A donor in a prolate valley

The masses along x, y and z are 1, 1 and 5. In effective atomic units H = ½p_x² + ½p_y² + 0.1p_z² − 1/r. Enclose E, the third level with L_z = m = 0 and even parity under z → −z, in the 3D continuum.

Bounds are rounded outwards (lower ones down, upper ones up). Gaps and percentages come from the printed numbers.

Lowering every inverse mass to 0.2 leaves a Coulomb level with n = 3, so E ≥ −1/(2·0.2·3²) ≥ −0.2778.

To prove E ≥ ε, show that H − ε has at most two negative eigenvalues. For a share t of the kinetic energy, write H − ε = [t(p² + λ²)/2 − 1/r] + W. The bracket is diagonal in the Sturmians, which are Coulomb functions with the common exponent λ and ⟨1/r⟩ = 1. Its entries are tλn − 1, with n = radial nodes + ℓ + 1, so only the first few are negative. W is a sum of squares ‖Xψ‖². Projecting each Xψ on a few Sturmians can only lower it, and leaves a finite matrix (Bazley–Fox).

Take t = 0.2, λ = 1.35 and ε = −0.1823, so that W = 0.4(p_x² + p_y²) + 0.00005. Drop the last term, which is positive. Let c₁ to c₁₂ be ψ's coefficients on (nℓ) = 1s, 2s, 3s, 3d, 4s, 4d, 5s, 5d, 5g, 6s, 6d, 6g. The bracket is nonnegative on all others, and on these it gives
  −0.73c₁² − 0.46c₂² − 0.19c₃² − 0.19c₄² + 0.08c₅² + 0.08c₆² + 0.35c₇² + 0.35c₈² + 0.35c₉² + 0.62c₁₀² + 0.62c₁₁² + 0.62c₁₂².
Projected on n ≤ 5, the term in p_x² + p_y² adds
  0.3497(c₁ + (31√2/68)c₂ − (3√3/34)c₃ + (21√6/68)c₄ − (4/17)c₅ + (7/17)c₆ − (5√5/34)c₇ + (5√14/68)c₈ − (5√6/68)c₁₀ + (√21/34)c₁₁)²
  + 0.4924(c₂ + (25√6/93)c₃ − (5√3/93)c₄ − (8√2/31)c₅ + (14√2/31)c₆ − (5√10/31)c₇ + (5√7/31)c₈ − (5√3/31)c₁₀ + (√42/31)c₁₁)²
  + 0.5806(c₃ − (√2/10)c₄ + (3√3/10)c₅ − (3√3/50)c₆ − (√15/5)c₇ + (√42/10)c₈ − (3√2/10)c₁₀ + (3√7/25)c₁₁)²
  + 0.5400(c₄ + (2√6/15)c₆ − (√21/21)c₈ + (2√105/21)c₉ − (√14/35)c₁₁ + (√42/21)c₁₂)²
  + 0.5400(c₅ − (1/5)c₆ − (√6/3)c₁₀ + (2√21/15)c₁₁)²
  + 0.5184(c₆ − (√21/14)c₁₁ + (5√7/14)c₁₂)².
The sum has the diagonal −0.380, 0.178, 0.612, 0.566, 0.862, 0.944, 0.864, 0.736, 0.864, 1.13, 0.970, 1.13. Eliminating c₁₂ down to c₁ gives the pivots 1.13, 0.942, 0.977, 0.840, 0.659, 0.584, 0.614, 0.480, 0.206, 0.016, −0.464, −0.710. With only two negative pivots, E ≥ −0.1823.

Now every square is projected on n ≤ N + 1 and ℓ ≤ max ℓ + 1. The upper bound is Rayleigh–Ritz's on n ≤ N, with its own λ, and both are checked in interval arithmetic.
N | max ℓ | functions | λ | t | lower | upper | gap/binding | seconds, given λ
3 | 2 | 4 | 1.4 | 0.19 | −0.188 | −0.094 | 0.77 | 0.02
5 | 4 | 9 | 1.2 | 0.2 | −0.151 | −0.1128 | 0.31 | 0.02
7 | 6 | 16 | 1.2 | 0.185 | −0.134 | −0.1189 | 0.12 | 0.02
10 | 9 | 30 | 1.2 | 0.17 | −0.1255 | −0.12152 | 0.033 | 0.02
14 | 10 | 54 | 1.5 | 0.109 | −0.12289 | −0.12186 | 0.0084 | 0.03
20 | 12 | 98 | 2 | 0.061 | −0.12217 | −0.121917 | 0.0021 | 0.03
28 | 15 | 168 | 2.5 | 0.039 | −0.121993 | −0.1219238 | 5.7e-4 | 0.06
40 | 19 | 310 | 3 | 0.027 | −0.121943 | −0.1219248 | 1.5e-4 | 0.1
56 | 24 | 572 | 4 | 0.015 | −0.1219301 | −0.1219250 | 4.2e-5 | 0.4
The binding energy obeys 0.1219250 ≤ −E ≤ 0.1219301, and relative gaps use its lower end. The earlier lower bounds fall short of the best upper one by 128% (heaviest mass) and 50% (the worked projection).

At N = 40 and ε = −0.121943, W = 0.4865(p_x² + p_y²) + 0.0865p_z² + 0.000443. Without the term in p_x² + p_y², the bound is −1.3; without p_z², the bound is −0.31.

Keeping only the lowest angular momenta, at N = 40 and the same λ, with t searched afresh:
max ℓ | its weight in ψ at N = 56 (uncertified) | lower | upper
0 | 0.2596 | −0.31 | −0.075
2 | 0.6157 | −0.217 | −0.106
4 | 0.1103 | −0.172 | −0.1191
6 | 0.0128 | −0.137 | −0.1215
8 | 0.0013 | −0.122009 | −0.121866

The best Ritz function's moments (uncertified) are ⟨1/r⟩ ≈ 0.244, ⟨x² + y²⟩ ≈ 17.2, ⟨z²⟩ ≈ 16.6, ⟨p_x² + p_y²⟩ ≈ 0.132 and ⟨p_z²⟩ ≈ 0.561.

Other levels, bounded the same way:
sector | level | lower | upper | level − E ≥ | ≤
m = 0, odd in z | 1 | −0.29331 | −0.29329 | −0.17139 | −0.17135
m = 1, even in z | 1 | −0.16126 | −0.16125 | −0.03934 | −0.03931
m = 1, odd in z | 1 | −0.09822 | −0.09820 | 0.02370 | 0.02374
m = 0, even in z | 1 | −0.79114 | −0.79108 | −0.66922 | −0.66914

Varying the mass along z:
mass along z | binding at least | at most
1.5 | 0.06910 | 0.06911
3.5 | 0.10358 | 0.10359
5 | 0.12192 | 0.12194
7 | 0.14250 | 0.14252